Freezing one spin at a time: a lower bound for a C₁₂H₁₂ dianion with one pentagon in the Hubbard model

The neutral parent is C₁₂H₁₂, with the SMILES [CH2]C(=C)C(C([CH2])=C)=C1C=CC=C1. Its 12 carbons, numbered in that order, have one π orbital each, and the 12 bonds are 1–2–3, 4–5–6, 8–9–10–11–12, 2–4, 4–8, 5–7 and 8–12. The Hamiltonian is H = −t Σ hᵢⱼ + U Σ nᵢ↑nᵢ↓, where hᵢⱼ = Σσ (c†ᵢσ cⱼσ + h.c.) hops along a bond. Here t = 1 and U = 4, so energies are in units of t.

We bound E₀, the lowest energy of this finite lattice model with 14 π electrons, from below using only 12×12 matrices.

Bounds are rounded outwards (lower ones down, upper ones up), unless marked “about”. Gaps and percentages come from the printed numbers.

The Hückel levels are −2.323, −1.841, −1.414, −0.814, −0.618, 0 (twice), 0.164, 1.414, 1.554, 1.618 and 2.261, so 14 free electrons close a shell below a gap of 0.164. Minimizing the one-body part and the interaction separately gives about −6.02. From above, the best determinant found, which breaks spin symmetry with |n↑ − n↓| up to 0.85, gives 0.700 and a Lanczos vector of spin 0 over 627,264 determinants gives E₀ ≤ −0.865, a correlation energy of 1.565.

Every multiplet has a state with seven electrons of each spin. Write H = H↑ + H↓, where H↑ has the up spins' one-body terms and half of the interaction. The down electrons don't move in H↑ (a Falicov–Kimball model), so its minimum is found by freezing them on seven atoms, raising those by 2, and filling the lowest seven levels. H↓ has the same minimum. There are 792 patterns, in 149 symmetry classes, and all were bounded in interval arithmetic in 0.01 s. These are the lowest eight and the highest two. A bond is cut if just one of its ends holds a frozen electron.

frozen on | equivalent patterns | bonds cut | moving electrons there | energy ≥
{2, 4, 5, 8, 9, 10, 11} | 2 | 6 | 2.53 | −1.0552
{2, 4, 5, 8, 9, 10, 12} | 2 | 6 | 2.56 | −0.9656
{1, 2, 4, 5, 8, 9, 11} | 8 | 7 | 2.59 | −0.9631
{1, 2, 3, 5, 8, 10, 11} | 2 | 9 | 2.63 | −0.9227
{1, 2, 4, 5, 8, 10, 11} | 4 | 7 | 2.62 | −0.8983
{1, 2, 4, 5, 8, 9, 12} | 4 | 5 | 2.58 | −0.8937
{1, 2, 3, 5, 8, 9, 10} | 4 | 7 | 2.60 | −0.8904
{1, 2, 3, 5, 8, 9, 11} | 4 | 9 | 2.64 | −0.8701
{1, 3, 4, 6, 7, 9, 12} | 1 | 11 | 3.03 | 0.2500
{1, 3, 4, 6, 7, 9, 10} | 2 | 9 | not unique | 0.2513

With {2, 4, 5, 8, 9, 10, 11} frozen, the filled levels are −1.014, −0.817, −0.732, 0 (twice), 0.657 and 0.851, and the next is 1.676. Before rounding, the filled levels add up to the table's first energy, so E₀ ≥ 2×(−1.0552) = −2.1104. That closes 76% of the distance from −6.02 to the upper bound and leaves 80% of the correlation energy.

Nothing yet makes the frozen and the moving electrons share one density, as the two spins do at Sᶻ = 0 in any multiplet. Adding Σ wᵢ(nᵢ↑ − nᵢ↓) to H↑ and subtracting it from H↓ leaves H unchanged, and keeps the halves mirror images. A moving electron now pays wᵢ and a frozen one −wᵢ. The table gives mean densities per spin and atom for the pattern above, each rounded on its own, and tuned values of w, with w₁ = 0.

equivalent atoms | frozen | moving | trial state | w
1, 3, 6, 7 | 0 | 0.90 | 0.54 | 0
2, 5 | 1 | 0.27 | 0.57 | −0.25
4 | 1 | 0.46 | 0.65 | −0.15
8 | 1 | 0.36 | 0.60 | −0.21
9, 12 | 1/2 | 0.63 | 0.61 | −0.15
10, 11 | 1 | 0.39 | 0.61 | −0.17

lowest patterns now | bonds cut | filled levels' sum ≥ | Σw over the pattern | energy ≥
{1, 3, 5, 6, 8, 10, 11} | 9 | −1.4915 | −0.8 | −0.6915
{1, 2, 3, 5, 8, 10, 11} | 9 | −1.7393 | −1.05 | −0.6893
{1, 2, 3, 5, 6, 8, 10} | 8 | −1.5684 | −0.88 | −0.6884
{1, 4, 6, 8, 9, 10, 12} | 6 | −1.5159 | −0.83 | −0.6859
{1, 4, 6, 9, 10, 11, 12} | 7 | −1.4758 | −0.79 | −0.6858
{1, 2, 3, 5, 8, 9, 10} | 7 | −1.7138 | −1.03 | −0.6838

So E₀ ≥ 2×(−0.6915) = −1.3830, and the gap shrinks by 58%, to 33% of the correlation energy. For other U and electron numbers N the same steps give:

U | N | a lowest pattern at w = 0 | bonds cut | E₀ ≥ | with tuned w | E₀ ≤ (determinant)
−4 | 14 | {1, 3, 4, 6, 7, 9, 11} | 11 | −35.360 | −35.063 | −33.140
0.5 | 14 | {2, 4, 5, 8, 9, 10, 11} | 6 | −12.278 | −12.027 | −11.915
2 | 14 | {2, 4, 5, 8, 9, 10, 11} | 6 | −7.532 | −7.052 | −6.164
8 | 14 | {2, 4, 5, 8, 9, 10, 11} | 6 | 7.239 | 8.115 | 11.047
16 | 14 | {2, 4, 5, 8, 9, 10, 11} | 6 | 24.185 | 24.933 | 27.720
4 | 12 | {1, 3, 4, 5, 9, 11} | 10 | −7.338 | −7.251 | −5.182
4 | 16 | {2, 4, 5, 8, 9, 10, 11, 12} | 4 | 4.289 | 5.896 | 7.706